Bounds on the lowest ²B₂ and ⁴B₂ levels of C₃¹⁵⁺ (isosceles triangle with apex angle 120°, R = 1 bohr)

Three electrons move in the continuum around fixed nuclei: C(1) and C(3) are each a distance R from C(2), at an angle of 120°, where R = 1. In atomic units Ĥ = h₁ + h₂ + h₃ + 1/r₁₂ + 1/r₁₃ + 1/r₂₃, with h = −∇²/2 − 6/r_C(1) − 6/r_C(2) − 6/r_C(3). Energies omit the nuclear repulsion, 2·36/1 + 36/1.732 ≈ 92.785. The point group is C2v, with C(1) at (0, 0.87, −0.17), C(2) at (0, 0, 0.33) and C(3) at (0, −0.87, −0.17). In each of the sectors ²B₂ (transforming like y) and ⁴B₂, the levels are E₀ ≤ E₁ ≤ …, with each multiplet counted once. Enclose E₀.

Bounds are rounded outwards (lower ones and ρ down, upper ones up). Percentage gaps come from the printed numbers.

The simplest bound unites the centres. With the hydrogen-like g_A = −∇²/2 − 18/r_A, h = (1/3)g_C(1) + (1/3)g_C(2) + (1/3)g_C(3), so dropping the repulsion and filling each g's shells gives at least −364.5 for doublets (1s² 2s) and −243 for quartets (1s 2s 2p). The states of h below −8.4 are counted by the eigenvalues above 1 of its Birman–Schwinger kernel. Expanding that in 1950 Sturmians, with a bound on the rest, shows that eigenvalue number 22 is at most 0.979, so there are only 21: 9×a₁ + 6×b₂ + 4×b₁ + 2×a₂. Gaussian orbitals |i⟩ approximate those, and 5×a₁ + a₂ + 3×b₂ + 2×b₁ more allow for correlation. Bounds on their residuals prove h ≥ Σ eᵢ|i⟩⟨i| − 8.4(1 − P), where P projects on all 32. These are the main ones used below, with their radius about the centre of charge, their mean inverse distance from each kind of centre (which shows where they sit) and their e:

orbital | √⟨r²⟩ | ⟨1/r_C(1)⟩ | ⟨1/r_C(2)⟩ | e
1a₁ | 0.449 | 1.08 | 5.75 | −30.149
1b₂ | 0.902 | 3.26 | 1.03 | −27.597
2a₁ | 0.893 | 3.21 | 1.29 | −27.466
3a₁ | 0.652 | 1.25 | 1.83 | −16.508
2b₂ | 0.75 | 1.32 | 1.83 | −15.961
1b₁ | 0.77 | 1.01 | 1.65 | −15.659
4a₁ | 0.97 | 1.05 | 1.77 | −14.103
1a₂ | 1.0 | 1.19 | 1.04 | −13.186

Without repulsion a configuration has its bare energy, the sum of its e. Bazley's projection restores part of the repulsion: by Cauchy–Schwarz, 1/r₁₂ is at least the operator that is (Q r₁₂ Q)⁻¹ on a set Q of orbital pairs and 0 elsewhere. One use of it is to split Ĥ into pairs, as half the sum of hᵢ + hⱼ + 2/rᵢⱼ. Each term is then above −55.751 (³B₂) as a triplet and −56.018 (¹A₁) as a singlet. That gives (3/4)(−55.751 − 56.018) ≥ −83.827 for doublets, which have on average 3/2 pairs of each kind, and (3/2)(−55.751) ≥ −83.627 for quartets, whose three pairs are all triplets. With the three projected repulsions kept together, a state with an electron outside P is only known to lie above the other two electrons' bound plus that electron's −8.4. That is a ceiling on the bounds, at −57.571 − 8.4 = −65.971 for doublets and −56.741 − 8.4 = −65.141 for quartets. With all pairs in Q, the sectors with the lowest bounds are:

sector | lowest configuration | bare | configurations | E₀ ≥
²B₂ | (1a₁)² 1b₂ | −30.149 − 30.149 − 27.597 = −87.895 | 2913 | −83.235
²A₁ | (1a₁)² 2a₁ | −30.149 − 30.149 − 27.466 = −87.764 | 2998 | −82.906
²B₁ | (1a₁)² 1b₁ | −30.149 − 30.149 − 15.659 = −75.957 | 2542 | −70.680
²A₂ | (1a₁)² 1a₂ | −30.149 − 30.149 − 13.186 = −73.484 | 2459 | −70.021
⁴B₂ | 1a₁ 1b₂ 2a₁ | −30.149 − 27.597 − 27.466 = −85.212 | 1317 | −82.566
⁴A₁ | 1a₁ 2a₁ 3a₁ | −30.149 − 27.466 − 16.508 = −74.123 | 1282 | −70.673
⁴A₂ | 1a₁ 1b₂ 1b₁ | −30.149 − 27.597 − 15.659 = −73.405 | 1183 | −70.088
⁴B₁ | 1a₁ 2a₁ 1b₁ | −30.149 − 27.466 − 15.659 = −73.274 | 1178 | −69.915

The next bare energies in ²B₂ are 1a₁ 1b₂ 2a₁ at −85.212, 1b₂ (2a₁)² at −82.529 and (1a₁)² 2b₂ at −76.259. The next bare energies in ⁴B₂ are 1a₁ 1b₂ 3a₁ at −74.254, 1a₁ 2a₁ 2b₂ at −73.576 and 1a₁ 1b₂ 4a₁ at −71.849. With Q limited to pairs of the lowest orbitals (32 s in all), the ceiling and the first two levels' bounds are:

orbitals | ²B₂ ceiling | E₀ ≥ | E₁ ≥ | ⁴B₂ ceiling | E₀ ≥ | E₁ ≥
2 | −66.264 | −84.259 | −84.203 | −66.016 | −84.259 | −73.578
3 | −66.228 | −83.527 | −82.257 | −65.185 | −82.672 | −73.294
4 | −66.206 | −83.502 | −82.221 | −65.183 | −82.663 | −72.594
6 | −66.191 | −83.458 | −82.178 | −65.162 | −82.624 | −71.048
9 | −66.148 | −83.418 | −82.120 | −65.160 | −82.616 | −70.998
13 | −66.137 | −83.396 | −82.088 | −65.153 | −82.597 | −70.952
21 | −66.120 | −83.377 | −82.069 | −65.151 | −82.591 | −70.909
26 | −66.066 | −83.320 | −82.025 | −65.145 | −82.577 | −70.854
32 | −65.971 | −83.235 | −81.894 | −65.141 | −82.566 | −70.812

For a normalized ψ of K symmetrized correlated Gaussians, λ = ⟨Ĥ⟩ is an upper bound and r = (Ĥ − λ)ψ is the residual. If λ < ρ ≤ E₁, then (Ĥ − E₀)(Ĥ − ρ) ≥ 0, which gives Temple's E₀ ≥ λ − ‖r‖²/(ρ − λ). Even with half its kinetic energy, h is certified to stay above −60. So with T the electrons' kinetic energy and any s > 0, Ĥ + c ≥ (T + s)/2 for c = 180 + s/2. Dividing the product by Ĥ + c discounts the residual's short wavelengths, and gives the weighted bound E₀ ≥ λ − μ(ρ + c)/(ρ − λ) for a certified μ ≥ 2⟨r|(T + s)⁻¹|r⟩. Both norms are rounded up far enough to cover the rounding of λ.

²B₂ has ρ = −81.9, s = 50 and c = 205:

K | λ | ‖r‖² | μ | Temple's bound | weighted bound | seconds
4 | −81.091 | 810 | 1.62 | no bound | no bound | 0.1
8 | −81.824 | 585 | 0.520 | no bound | no bound | 0.3
16 | −82.650 | 604 | 0.633 | −888.0 | −186.547 | 0.8
32 | −82.927 | 365 | 0.168 | −438.4 | −103.065 | 2.6
64 | −83.004 | 228 | 0.0528 | −289.6 | −88.892 | 9.0
128 | −83.027 | 119 | 0.0115 | −188.7 | −84.284 | 38
256 | −83.031 | 54.3 | 0.00230 | −131.1 | −83.282 | 160

In the last row ρ − λ = 1.131, so the weighted bound subtracts 0.00230·123.1/1.131 ≤ 0.251.

⁴B₂ has ρ = −70.82, s = 50 and c = 205:

K | λ | ‖r‖² | μ | Temple's bound | weighted bound | seconds
4 | −81.511 | 848 | 1.59 | −160.9 | −101.467 | 0.1
8 | −82.241 | 600 | 0.464 | −134.8 | −87.693 | 0.3
16 | −82.438 | 295 | 0.0849 | −107.9 | −83.419 | 0.9
32 | −82.477 | 142 | 0.0171 | −94.7 | −82.674 | 3.3
64 | −82.4861 | 80.2 | 0.00356 | −89.37 | −82.5271 | 13
128 | −82.48752 | 37.5 | 0.000697 | −85.71 | −82.49554 | 45
256 | −82.48778 | 17.3 | 0.000129 | −83.98 | −82.48927 | 180

In the last row ρ − λ = 11.66778, so the weighted bound subtracts 0.000129·134.18/11.66778 ≤ 0.00149.

Here are the lower bounds together. In brackets is each one's gap to the best upper bound, relative to the ionization energy (the ion's ground energy, from a separate trial function, less this level's upper bound: −57.370 + 83.031 = 25.661 for ²B₂) and the mean electron repulsion (2.652 for ⁴B₂).

method | ²B₂ | ⁴B₂
united centres | −364.5 (1097%) | −243 (6052%)
bare | −87.895 (19%) | −85.212 (103%)
pairs | −83.827 (3.1%) | −83.627 (43%)
Bazley, 32 orbitals | −83.235 (0.79%) | −82.566 (2.9%)
Temple | −131.1 (187%) | −83.98 (56%)
weighted | −83.282 (0.98%) | −82.48927 (0.056%)
E₀ ∈ | [−83.235, −83.031] | [−82.48927, −82.48778]

⁴B₂ − ²B₂ is in [0.54173, 0.74722], and the first row whose bound on ⁴B₂ proves that order is "Bazley, 32 orbitals". Adding at least 92.784 for the centres puts ²B₂ above 9.549, at least 63.549 above separated ground-state C⁵⁺ + C⁵⁺ + C⁵⁺ (−18 − 18 − 18 = −54). Adding at least 92.784 for the centres puts ⁴B₂ above 10.294, at least 64.294 above separated ground-state C⁵⁺ + C⁵⁺ + C⁵⁺. The lowest doublet is ²B₂, as the same methods give ²A₁ ≥ −82.906, ²B₁ ≥ −70.680 and ²A₂ ≥ −70.021. The lowest quartet is ⁴B₂, as the same methods give ⁴A₁ ≥ −70.673, ⁴A₂ ≥ −70.088 and ⁴B₁ ≥ −69.915. The last trial functions have these means, which are not bounds (Σ runs over the electrons or their pairs, and equivalent centres are averaged):

state | kinetic energy | r₁₂ | Σ1/rᵢⱼ | Σ1/r_C(1) | Σ1/r_C(2)
²B₂ | 50.094 | 1.12 | 3.544 | 6.795 | 9.188
⁴B₂ | 54.017 | 1.26 | 2.652 | 7.565 | 8.063